The monomer–dimer gas on a three-dimensional net with coordination 3, 4, 5 and 6

The infinite net has sites A, B, C and D in each cell (r₁,r₂,r₃). The bonds are A–B, A–B(0,−1,0), A–C, A–C(0,−1,0), B–B(0,0,1), B–D, B–D(0,−1,0), C–C(0,0,1), C–D(−1,0,0) and their translates, where a bare letter means cell 0. Dimers cover bonds, no two sharing a site, with activity z = 1/2. Bound the pressure p = lim (ln Z)/N per site.

Bounds are rounded outwards (lower ones down, upper ones up). Gaps and percentages come from the printed numbers.

By Heilmann–Lieb the matching polynomial's roots are real, with squares x ≤ 4(6 − 1) = 20. So p is the mean of g(x) = ½ ln(1 + (1/2)x), whose derivatives alternate in sign. By Godsil, ⟨xᵏ⟩ counts closed walks of length 2k on the tree of self-avoiding paths.

From A, the paths of 1, 2, … steps number 4, 18, 60, 212, 794, and the closed walks of 2, 4, … steps 4, 4² + 2×5 + 2×4 = 34, 4³ + 2×4×18 + 2×5² + 2×4² + 60 = 350, then 3942 and 46834.
From B, the paths of 1, 2, … steps number 6, 20, 74, 262, 920, and the closed walks of 2, 4, … steps 6, 6² + 2×3 + 2×5 + 2×2 = 56, 6³ + 2×6×20 + 2×3² + 2×5² + 2×2² + 74 = 606, then 7064 and 86126.
From C, the paths of 1, 2, … steps number 5, 16, 62, 228, 808, and the closed walks of 2, 4, … steps 5, 5² + 2×3 + 2×4 + 2 = 41, 5³ + 2×5×16 + 2×3² + 2×4² + 2² + 62 = 401, then 4317 and 49437.
From D, the paths of 1, 2, … steps number 3, 14, 50, 180, 652, and the closed walks of 2, 4, … steps 3, 3² + 2×5 + 4 = 23, 3³ + 2×3×14 + 2×5² + 4² + 50 = 227, then 2511 and 29611.
With two rings of 4 bonds per cell, the mean first departs from that on the tree of all non-reversing paths at k = 4: 8925/2 − 8×2/4 = 8917/2.

For k = 0, 1, …, the moments mₖ = ⟨xᵏ⟩ begin 1, 9/2, 77/2, 396, 8917/2, 53002, 653467, 8269983. The means of (20 − x)xᵏ begin 31/2, 103/2, 374, 6923/2, 36168, 406573.

A Gauss, Radau or Lobatto rule replaces the spectrum by a few weighted nodes with the same moments up to order K, fixing none, one or both ends of x's range as nodes. The others are the roots of a polynomial that is orthogonal under the weight which vanishes at those ends. The rule integrates a Hermite interpolant of g, whose remainder has one sign, so rules with a node at 0 give lower bounds and the others upper bounds.
K = 1: Lobatto gives (31/40) g(0) + (9/40) g(20), so p ≥ 0.269.
   Gauss gives g(9/2), so p ≤ 0.590.
K = 2: Radau gives (73/154) g(0) + (81/154) g(77/9), so p ≥ 0.437.
   Radau gives (961/1034) g(103/31) + (73/1034) g(20) ≈ 0.455 + 0.085, so p ≤ 0.540.
K = 3: Lobatto gives 0.4204 g(0) + 0.5567 g(748/103) + 0.02285 g(20) ≈ 0 + 0.427 + 0.027, so p ≥ 0.454.
   Gauss, from the roots of 73x² − 891x + 1199, gives 0.6756 g(1.540) + 0.32437 g(10.665) ≈ 0.1929 + 0.2993, so p ≤ 0.493.
K = 4: Radau, from the roots of 1199x² − 19269x + 59345, gives 0.3167 g(0) + 0.4692 g(4.153) + 0.2141 g(11.92) ≈ 0 + 0.2636 + 0.2077, so p ≥ 0.471.
   Radau, from the roots of 12579x² − 137569x + 153565, gives 0.6246 g(1.262) + 0.3677 g(9.675) + 0.007723 g(20) ≈ 0.1528 + 0.3244 + 0.0093, so p ≤ 0.487.
K = 5: Lobatto, from the roots of 153565x² − 2272204x + 6179399, gives 0.2929 g(0) + 0.4526 g(3.591) + 0.25196 g(11.205) + 0.002570 g(20) ≈ 0 + 0.2326 + 0.2378 + 0.0031, so p ≥ 0.4735.
   Gauss, from the roots of 37592x³ − 742853x² + 3553727x − 2278363, gives 0.4994 g(0.7560) + 0.3500 g(6.320) + 0.1506 g(12.69) ≈ 0.0801 + 0.2495 + 0.1501, so p ≤ 0.4797.

Gaps are relative to the last row's midpoint, p ≈ 0.477, and some odd K are skipped.
K | p ≥ | p ≤ | gap/p
6 | 0.4761 | 0.4788 | 0.57%
7 | 0.4765 | 0.4777 | 0.25%
8 | 0.47698 | 0.47747 | 0.10%
10 | 0.477137 | 0.477231 | 0.020%
12 | 0.477166 | 0.477186 | 0.0042%
13 | 0.4771691 | 0.4771776 | 0.0018%
These rules and 13 exact moments took 4 s. The Mayer series begins 9/8 − 77/32 + 33/4 − 8917/256 ≈ −27.86, with growing terms. At K = 8, knowing only x ≤ 40 gives p ≤ 0.47755, and having no ceiling p ≤ 0.47763, which multiply the gap by 1.2 and 1.3.

The covered share of the sites is ρ = ⟨zx/(1 + zx)⟩. Its derivatives in x alternate too, and the rules without the top node are Padé approximants. These are the first few.
ρ ≤ 9z/(2 + 9z) ≤ 0.6924
ρ ≥ 81z/(18 + 154z) ≥ 0.4263
ρ ≤ (657z + 2398z²)/(146 + 1782z + 2398z²) ≤ 0.5671
ρ ≥ (10791z + 81098z²)/(2398 + 38538z + 118690z²) ≥ 0.5000
ρ ≤ (338328z + 3791093z² + 4556726z³)/(75184 + 1485706z + 7107454z² + 4556726z³) ≤ 0.5330
K = 13 gives 0.521920 ≤ ρ ≤ 0.522004. The Bethe approximation, which ignores rings, gives p ≈ 0.47699, and that lies 0.038% of p below the lower bound.